Three lower bounds compared for a well between two plateaus

A particle on the line has H = −d²/dx² + V with V = 4 tanh⁴x + 9 tanh³x + 36 tanh²x (ħ²/2m = 1). E₀ is its lowest energy. Bound E₀ by a solvable potential, by a factorization and by Temple's inequality.

Bounds are rounded outwards (lower ones down, upper ones up), and energy variances are rounded up. Gaps, percentages and ratios of misses come from the rounded numbers as printed.

Put t = tanh x ∈ (−1, 1), so that t′ = 1 − t² and V = 4t⁴ + 9t³ + 36t², which tends to 31 on the left and 49 on the right.

The Rosen–Morse potential V₀ = 1147t²/36 + 31t/36 has levels eₙ = 1147/36 − (31/6 − n)² − (961/5184)/(31/6 − n)² while 31/6 − n > √62/12, and a continuum from 31. Since
  V − V₀ + 1/12 = 4t⁴ + 9t³ + 149t²/36 − 31t/36 + 1/12 = (t − 1/12)²[(t + 1)(4t + 17/3) + 1/18] + (11t/432 + 113/2592) ≥ 0
min–max gives E₀ ≥ 743/144 − 1/12 = 731/144.

For real W(x), integrating ‖ψ′ + Wψ‖² by parts gives H = A†A + U, with A = d/dx + W and U = V + W′ − W². As A†A ≥ 0, E₀ ≥ inf U, and a number lies under U if the difference can be written with no negative term. With W = kt² + bt + a, U = (4 − k²)t⁴ + (−2bk − 2k + 9)t³ + (−2ak − b² − b + 36)t² + (2k − 2ab)t + b − a², and inf U is largest near a = 0.121, b = 5.56 and k = 0.657. For W = 5t²/8 + 111t/20 + 19/160,
  W′ = −5t³/4 − 111t²/20 + 5t/4 + 111/20 and W² = 25t⁴/64 + 111t³/16 + 99043t²/3200 + 2109t/1600 + 361/25600
  U = 231t⁴/64 + 13t³/16 − 1603t²/3200 − 109t/1600 + 141719/25600
  U − 551/100 = (231/64)(t² + 26t/231 − 1/12)² + (1/19200)(t − 4)² + 27029t²/492800 ≥ 0
so E₀ ≥ 551/100 = 5.51.

Let E₁ be the bottom of the rest of the spectrum. The Rosen–Morse potential V₀ = 30t² has levels eₙ = 30 − (5 − n)² while 5 − n > 0, and a continuum from 30. Since
  V − V₀ = 4t⁴ + 9t³ + 6t² = 4t²(t + 9/8)² + 15t²/16 ≥ 0
min–max gives E₁ ≥ 14. If E₁ ≥ ρ, then (H − E₀)(H − ρ) ≥ 0, so a state of mean energy η < ρ and variance σ² gives Temple's bounds η − σ²/(ρ − η) ≤ E₀ ≤ η.

For ψ = (1 + t/3)φ with φ = e^(−x/2) (sech x)^(11/2), (H − 6)ψ = (4t⁵/3 + 7t⁴ + 19t³/4 − 23t²/12 − 17t/12 − 5/12)φ. Averaging over the normalized φ², (n + 11)⟨tⁿ⁺¹⟩ = n⟨tⁿ⁻¹⟩ − ⟨tⁿ⟩, so ⟨t⟩ = −1/11, ⟨t²⟩ = 1/11, ⟨t³⟩ = −3/143, ⟨t⁴⟩ = 3/143, ⟨t⁵⟩ = −1/143, ⟨t⁶⟩ = 1/143, ⟨t⁷⟩ = −7/2431, ⟨t⁸⟩ = 7/2431, ⟨t⁹⟩ = −63/46189 and ⟨t¹⁰⟩ = 63/46189. Then
  ‖ψ‖² = ⟨t²/9 + 2t/3 + 1⟩ = 1/99 − 2/33 + 1 = 94/99
  (ψ, (H − 6)ψ) = ⟨4t⁶/9 + 11t⁵/3 + 103t⁴/12 + 37t³/9 − 43t²/18 − 14t/9 − 5/12⟩ = 4/1287 − 1/39 + 103/572 − 37/429 − 43/198 + 14/99 − 5/12 = −542/1287
  ‖(H − 6)ψ‖² = ⟨16t¹⁰/9 + 56t⁹/3 + 185t⁸/3 + 1105t⁷/18 − 1159t⁶/144 − 2819t⁵/72 − 2249t⁴/144 + 53t³/36 + 173t²/48 + 85t/72 + 25/144⟩ = 112/46189 − 1176/46189 + 1295/7293 − 35/198 − 1159/20592 + 2819/10296 − 173/528 − 53/1716 + 173/528 − 85/792 + 25/144 = 5047/21879
so η = 6 + (−542/1287)/(94/99) = 3395/611 and σ² = (5047/21879)/(94/99) − (271/611)² < 0.0463. Thus E₀ ≥ 3395/611 − 0.0463/(14 − 3395/611) > 5.5509.

So 5.5509 ≤ E₀ ≤ 5.5565, a gap of 0.10% of the zero-point energy. Numerically (uncertified) E₀ ≈ 5.55483. On the same scale the lower bounds 5.0763, 5.5100 and 5.5509 miss it by 8.6%, 0.81% and 0.071%, and the upper by 0.030%. Here Temple's inequality comes 0.04483/0.00393 ≈ 11 times closer than the factorization.